16 s and d bosons between the U(5) and O(6) limits: the lowest L = 2 level

In the interacting boson model of a nucleus, 16 bosons occupy one s and five d states. With n_d the number of d bosons, d̃_m = (−1)^m d_(−m) and T_k = [d† × d̃] coupled to rank k,
H = 130 n_d − Q·Q, Q = d†s + s†d̃,
in units of the quadrupole strength. Bound E, the lowest energy with angular momentum L = 2.

After allowing for any numerical error, bounds are rounded outwards (lower ones down, upper ones up), and gaps come from the printed numbers. In the pair matrices, diagonal elements are rounded down, and the others away from zero.

Q is a generator of O(6), and Q·Q = σ(σ + 4) − τ(τ + 3) in the labels of O(6) and O(5). So at L = 2, H = f − σ(σ + 4), with f = 130 n_d + τ(τ + 3), and E is at least the sum of the parts' minima. This L allows τ = 1, 2, 4, 5, 7, … with n_d = τ, τ + 2, …, and f is least at n_d = 1, τ = 1. With σ ≤ 16, E ≥ 134 − 320 ≥ −186.00. The two parts both conserve τ, and together are tridiagonal in n_d, since σ(σ + 4) = 16·20 − P†P with P = d̃·d̃ − s². At τ = 1 the diagonal is (24, 244, 480, 732, 1000, 1284, 1584, 1900) and the off-diagonal −(√2940, √5616, √7260, √7488, √6300, √4080, √1596), with no eigenvalue below 10.70. Next, τ = 2 has none below 117.76, τ = 4 none below 346.12 and τ = 5 none below 467.09, nor do the remaining τ. So E ≥ 10.70, which is sharp up to rounding, as these matrices are all of H.

H is also a sum over 120 pairs, once one-body terms are shared among 15 partners. On the pair states (s², d²) of spin 0, (sd, d²) of spin 2 and d² of spin 4, the pair Hamiltonian, rounded so that its lowest eigenvalues can only fall, is [−0.6667, −4.4722; −4.4722, 17.2], [6.2666, 0; 0, 17.2] and 17.2, with lowest eigenvalues ≥ −1.7237, 6.2666 and 17.2. So E ≥ 120·(−1.7237) ≥ −206.85. Fixing ⟨L·L⟩ = 6 gives −125.06. That optimum is no state, since its unrounded moments give ⟨|d†s − s†d̃|²⟩ ≈ −34 and ⟨T₃·T₃⟩ ≈ −2.6.

Squares of one-body operators can't be negative, so they can be subtracted from H first, as can any multiple of L·L − 6, which vanishes in this sector. The best choice, rounded, is O₁†·O₁ + 1.95 (L·L − 6), with O₁ = −0.3 d†s + 2.4 s†d̃. The pair matrices become [−0.6292, −1.2522; −1.2522, 38.3695], [−0.6799, 0; 0, 26.6695] and −0.6305, with lowest eigenvalues ≥ −0.6694, −0.6799 and −0.6305. So E ≥ 120·(−0.6799) ≥ −81.59. Unrounded, the bound is −79.68. Reoptimized, it falls to −104.92 without the squares of rank 2, while any other one kind can be left out to these digits.

The lowest L = 2 states of the three symmetry limits, and diagonalization (885 states), give upper bounds. The relaxations' moments are uncertified.
source | bound on E | ⟨n_d⟩ | ⟨n_d²⟩ | ⟨Q·Q⟩
U(5) vibrator | ≤ 24.01 | 1.00 | 1.00 | 106.00
O(6) γ-soft rotor | ≤ 616.95 | 7.18 | 55.82 | 316.00
SU(3) rotor | ≤ 1078.24 | 10.35 | 110.98 | 267.89
diagonalization | ≤ 10.71 | 1.12 | 1.49 | 134.83
with squares (30 ms) | ≥ −79.68 | 0.19 | 1.68 | 104.91
pairs and L·L (20 ms) | ≥ −125.06 | 0.50 | 7.94 | 189.56
So 10.70 ≤ E ≤ 10.71, with the lower bound from the tridiagonal matrices. Relative to the quadrupole energy 134.83, the gaps are 146% for the separate Casimirs, 101% for pairs with ⟨L·L⟩ fixed and 67% with squares. Those last two fix only the mean of L·L, and mixing 1/176 of the true L = 32 level into the L = 0 one meets that at the energy (1/176)·2064.00 + (175/176)·(−91.33) ≈ −79.08, which no positivity condition could exclude.

Two lower bounds and the upper bound, for even L up to 8:
L | tridiagonal | with squares | E ≤
0 | −91.34 | −91.37 | −91.33
2 | 10.70 | −79.68 | 10.71
4 | 117.76 | −52.32 | 117.77
6 | 229.62 | −9.32 | 229.63
8 | 346.12 | 49.32 | 346.13
E(2) − E(0) lies between 102.03 and 102.05, and the ratio [E(4) − E(0)]/[E(2) − E(0)] between 2.04 and 2.05, which excludes a harmonic vibrator's 2 and a rigid rotor's 10/3.